Driven Jaynes–Cummings model with a Stark term: lowest level of a sector

A doublet (σz = ±1, σ₊ = σ₋† = |↑⟩⟨↓|) couples to an untruncated oscillator a. In units of a's quantum,
H = a†a + σz − 0.5σz a†a + 0.4(aσ₊ + a†σ₋) + 0.5(σ₊ + σ₋).
Enclose the lowest energy E among the states that H connects to |0,↓⟩ (no quanta).

Bounds are rounded outwards (lower ones down, upper ones up). Gaps, misses and percentage errors come from the printed numbers.

aσ₊ annihilates |0,↓⟩, and σ₊ and a†σ₋ alternately generate |0,↓⟩, |0,↑⟩, |1,↓⟩, |1,↑⟩, |2,↓⟩, …. In this chain d(n) = ⟨n|H|n⟩ and β(n) = ⟨n−1|H|n⟩², counting sites from 0.
|j,↓⟩: d(2j) = j − 1 + 0.5j = 1.5j − 1, β(2j) = 0.16j.
|j,↑⟩: d(2j+1) = j + 1 − 0.5j = 0.5j + 1, β(2j+1) = 0.25.
Thus d = −1, 1, 0.5, 1.5, 2, 2, 3.5, 2.5, … and β = 0, 0.25, 0.16, 0.25, 0.32, 0.25, 0.48, 0.25, ….

For any weight q > 0, a link can lower the energy by at most qψ(n)² + (β/q)ψ(n−1)², by a completed square. So H ≥ diag R, with R(n) = d(n) − q(n) − β(n+1)/q(n+1) and q(0) = 0. The weights q(2j) = 1.25j and q(2j+1) = 2 give
R(2j) = 1.5j − 1 − 1.25j − 0.125 = 0.25j − 1.125,
R(2j+1) = 0.5j + 1 − 2 − 0.128 = 0.5j − 1.128.
So R = −1.125, −1.128, −0.875, −0.628, −0.625, … and E ≥ R(1) = −1.128.

Now keep sites 0 to 3 exact. For the tail, q(2j) = 1.25j and q(2j+1) = 1.25 give
R(2j) = 1.5j − 1 − 1.25j − 0.2 = 0.25j − 1.2,
R(2j+1) = 0.5j + 1 − 1.25 − 0.128 = 0.5j − 0.378.
Beyond site 3, R(n) ≥ R(4) = −0.7 ≥ x = −1.124, so there the pivots of H − x, eliminated inwards by p(n) = d(n) − x − β(n+1)/p(n+1), are at least q(n). From q(4) = 2.5, rounding down:
p(3): 2.624 − 0.32/2.5 → 2.496
p(2): 1.624 − 0.25/2.496 → 1.5238
p(1): 2.124 − 0.16/1.5238 → 2.0189
p(0): 0.124 − 0.25/2.0189 → 0.0001
All are positive, so E ≥ −1.124. The state ψ = (100, −25, 6, −1) has Σψ² = 10662 and Σdψ² = −10000 + 625 + 18 + 1.5 = −9355.5, and the links subtract 2(2500√0.25 + 150√0.16 + 6√0.25) ≥ 2626, so ⟨H⟩ ≤ (−9355.5 − 2626)/10662 ≤ −1.1237.

The coupling lowers the level by S = d(0) − E ≈ 0.124. Each row is a separate certificate, whose pivots keep more digits than the worked ones.
last site kept | lower (pivots) | upper (chain cut there) | gap/S | time
1 | −1.1252 | −1.1180 | 0.058 | 3 ms
2 | −1.12426 | −1.12346 | 0.0065 | 4 ms
3 | −1.123835 | −1.123815 | 1.6e-4 | 3 ms
4 | −1.1238315 | −1.1238304 | 8.9e-6 | 2 ms
5 | −1.123830844 | −1.123830825 | 1.5e-7 | 3 ms

The bound −1.128 misses by 3.4% of S, of which 93.5% is ⟨R⟩ − R(1) and 6.5% the dropped squares. Uncertified, ⟨a†a⟩ ≈ 0.00413 and ⟨σz⟩ ≈ −0.885.

Second-order perturbation theory about site 0 gives −1 − 0.25/2 ≈ −1.125000, which is too low by 0.94% of S. Fourth order adds (0.25/2²)(0.25/2 − 0.16/1.5) ≈ 0.001146, and the sum, −1.123854, is too low by 0.019% of S.

With the couplings scaled by λ, new round weights, and the miss and S taken from each row's upper bound:
λ | bound from the least R | E | its miss/S
0.25 | −1.01250 | [−1.00781, −1.00780] | 60%
0.5 | −1.032000 | [−1.031178, −1.031177] | 2.6%
1.5 | −1.3750 | [−1.2753, −1.2752] | 36%
2 | −1.5120 | [−1.4810, −1.4809] | 6.5%
3 | −2.1250 | [−2.0325, −2.0324] | 9.0%